Exactly solvable pieces for the spin-1/2 Heisenberg model on the line graph of the simple cubic lattice, J = (1, 1)

Spins 1/2 sit on the infinite line graph of the simple cubic lattice (a site on each of its bonds, with two sites joined if those bonds meet). Its 3D cell has three sites (A1 to A3), and A2(0,1,0) is A2 shifted by (0,1,0) cells. Each cell's 15 bonds form two symmetry classes:
class 1, J₁ = 1: A1–A2, A1–A2(0,1,0), A1–A2(0,0,1), A1–A2(0,1,1), A1–A3, A1–A3(1,0,0), A1–A3(0,1,0), A1–A3(1,1,0), A2–A3, A2–A3(1,0,0), A2–A3(0,0,−1), A2–A3(1,0,−1) (making a connected net)
class 2, J₂ = 1: A1–A1(0,1,0), A2–A2(0,0,1), A3–A3(1,0,0) (making chains)
H = Σ J Sᵢ·Sⱼ counts each bond once, with ħ = 1. Bound the ground-state energy per site, e.

Decimal bounds are rounded outwards (lower ones down, upper ones up). Gaps and percentages come from the printed numbers.

Let cₖ be the mean of ⟨S·S⟩ over class k. The classes have 4 and 1 bonds per site, so e = 4c₁ + c₂. An operator inequality on a small piece, averaged over its symmetry copies, constrains c₁ and c₂ in any state. Minimizing e under such constraints gives a lower bound. A piece's sites are numbered as listed, and a sum of spins shares its letter with its quantum number.

Single bonds allow −3/4 ≤ c₁, c₂ ≤ 1/4, so e ≥ −15/4, with the optimum c = (−3/4, −3/4).

Stars.
(a) On the ten-arm star {A1, A2, A3, A1(0,1,0), A1(0,−1,0), A2(0,1,0), A2(0,0,1), A3(1,0,0), A3(0,1,0), A2(0,1,1), A3(1,1,0)}, K = S₂+…+S₁₁ and T = S₁+K give S₁·K = (1/2)T(T+1) − (1/2)K(K+1) − 3/8, with minimum −3 at (K, T) = (5, 9/2) (next −5/2 at (4, 7/2), then −2 at (3, 5/2)). Its bonds 1–2, 1–3, 1–6, 1–7, 1–8, 1–9, 1–10, 1–11 (class 1) and 1–4, 1–5 (class 2) give 8c₁ + 2c₂ ≥ −3, which the last optimum's −15/2 violates.
By (a), e = (1/2)(8c₁ + 2c₂) ≥ −3/2, now at c = (−5/16, −1/4).

Simplices.
(b) On the 5-site simplex {A1, A2, A3, A1(0,−1,0), A3(1,0,0)}, T = S₁+…+S₅ gives (the sum of all pairs' products among S₁, S₂, S₃, S₄, S₅) = (1/2)T(T+1) − 15/8, with minimum −3/2 at T = 1/2 (next 0 at 3/2, then 5/2 at 5/2). Its bonds 1–2, 1–3, 1–5, 2–3, 2–4, 2–5, 3–4, 4–5 (class 1) and 1–4, 3–5 (class 2) give 8c₁ + 2c₂ ≥ −3/2, which the last optimum's −3 violates.
By (b), e = (1/2)(8c₁ + 2c₂) ≥ −3/4, now at c = (−1/4, 1/4).

Complete multipartite pieces.
(c) On the triangular bipyramid {A1, A3, A1(0,−1,0), A2, A2(0,0,1)}, K = S₄+S₅ and T = S₁+S₂+S₃+K give S₁·S₂ + S₁·S₃ + S₁·K + S₂·S₃ + S₂·K + S₃·K = (1/2)T(T+1) − (1/2)K(K+1) − 9/8, with minimum −7/4 at (K, T) = (1, 1/2) (next −3/4 at (0, 1/2), then −1/4 at (1, 3/2)). Its bonds 1–2, 1–4, 1–5, 2–3, 2–4, 2–5, 3–4, 3–5 (class 1) and 1–3 (class 2) give 8c₁ + c₂ ≥ −7/4, which the last optimum's −7/4 just meets.
They gain nothing, as c = (−1/4, 1/4) still satisfies all 9 inequalities kept for these pieces. The others aren't listed here.

Pieces with weighted inner bonds gain nothing, as c = (−1/8, −1/4) has the same energy and satisfies the earlier ones and all 91 inequalities kept for these pieces, which aren't listed here.

Trial states give upper bounds.
Put A3 down and A1 and A2 up, reversing with each step along the third axis. Then 8 of 12 and 1 of 3 bonds are antiparallel, so c = (−1/12, 1/12) and e ≤ −1/4 = −0.25.
On each antiparallel bond, with i up and j down, now apply exp(−2iθ SˣᵢSʸⱼ), and write s = sin θ, u = cos θ. These gates commute, and a partner of spin S shortens a site's mean spin by u^(2S). Summing 2S over a site's partners gives m = 6. With g = uᵐ⁻¹, a gated bond's ⟨S·S⟩ is multiplied by gᵢgⱼ + s(gᵢ + gⱼ), and any other's by u^(2S) for each partner that its ends don't share:
  c₁ = (1/12)u⁶ − (1/6)u¹⁰ − (1/3)su⁵
  c₂ = (1/6)u⁶ − (1/12)u¹⁰ − (1/6)su⁵
At s = 0.26, c ≈ (−0.12266, 0.04000) and e ≤ −0.4506.
Or isolate the bonds {A1, A1(0,1,0)}, {A2, A3(0,0,−1)} and {A3, A2(0,0,1)}, repeated by (1,0,0), (0,1,1) and (0,1,−1). Rotation-averaged ground states make all other bonds vanish. So e ≤ (−3 × 3/4)/6 = −3/8 = −0.375.

Each row keeps the pieces above it, except in the last column. Gaps run from the exact fractions above to the −0.4506 of the gated state, relative to its magnitude.
pieces added | inequalities kept for these pieces (the strongest for each left side) | e ≥ | gap | e ≥ from these and single bonds
single bonds | 4 | −3.7500 | 732% | −3.7500
stars | 7 | −1.5000 | 233% | −1.5000
simplices | 4 | −0.7500 | 66% | −0.7500
complete multipartite pieces | 9 | −0.7500 | 66% | −0.9723
pieces with weighted inner bonds | 91 | −0.7500 | 66% | −0.7500
The last column also rests on:
  7c₁ + 2c₂ ≥ −7/4, from equal weights on the triangular bipyramid {A3, A1(0,−1,0), A2(0,0,1), A1, A2}
  16c₁ + 4c₂ ≥ −3, from weights 2 (3–4, 3–5, 3–6, 4–5, 4–6, 5–6) and 1 (1–3, 1–4, 1–5, 1–6, 2–3, 2–4, 2–5, 2–6) on the 6-site piece {A1, A2, A3, A1(0,−1,0), A2(0,0,1), A3(1,0,0)}
  for complete multipartite pieces, e = (1/9)(8c₁ + c₂) + (4/9)(7c₁ + 2c₂) ≥ −7/36 − 7/9 = −35/36
  for pieces with weighted inner bonds, e = (1/4)(16c₁ + 4c₂) ≥ −3/4
Of the inequalities kept in all rows together, 106 aren't printed above, as no bound in the table needs them.

So −0.7500 ≤ e ≤ −0.4506. With e ≤ −0.4506, single bonds and the lettered inequalities force −0.250 ≤ c₁ ≤ 0.075.

Varying J₂ alone also uses:
  8c₁ + 7c₂ ≥ −15/4, from weights 3 (1–2, 1–3, 1–4, 1–5) and 1 (3–4, 3–5, 4–5) on the 5-site piece {A1, A1(0,1,0), A2, A1(0,−1,0), A2(0,0,1)}
  24c₁ + 4c₂ ≥ −4, from weights 2 (1–2, 1–3, 1–4, 1–5, 1–6, 1–7, 1–8, 1–9) and 1 (2–3, 2–4, 2–5, 3–4, 3–5, 4–5, 6–7, 6–8, 6–9, 7–8, 7–9, 8–9) on the 9-site piece {A1, A2, A3, A2(0,0,1), A3(1,0,0), A2(0,1,0), A3(0,1,0), A2(0,1,1), A3(1,1,0)}
  40c₁ + 4c₂ ≥ −7, from weights 4 (1–2, 1–3, 1–4, 1–5, 1–6, 1–7, 1–8, 1–9) and 1 (2–3, 2–4, 2–5, 3–4, 3–5, 4–5, 6–7, 6–8, 6–9, 7–8, 7–9, 8–9) on the 9-site piece {A1, A2, A3, A2(0,0,1), A3(1,0,0), A2(0,1,0), A3(0,1,0), A2(0,1,1), A3(1,1,0)}
The bound is then a broken line:
J₂ | optimal c | e ≥
0 to 2/5 | (−1/5, 1/4) | −4/5 + (1/4)J₂
2/5 to 2/3 | (−3/16, 1/8) | −3/4 + (1/8)J₂
2/3 to 1 | (−1/8, −1/4) | −1/2 − (1/4)J₂
1 to 2 | (−3/40, −9/20) | −3/10 − (9/20)J₂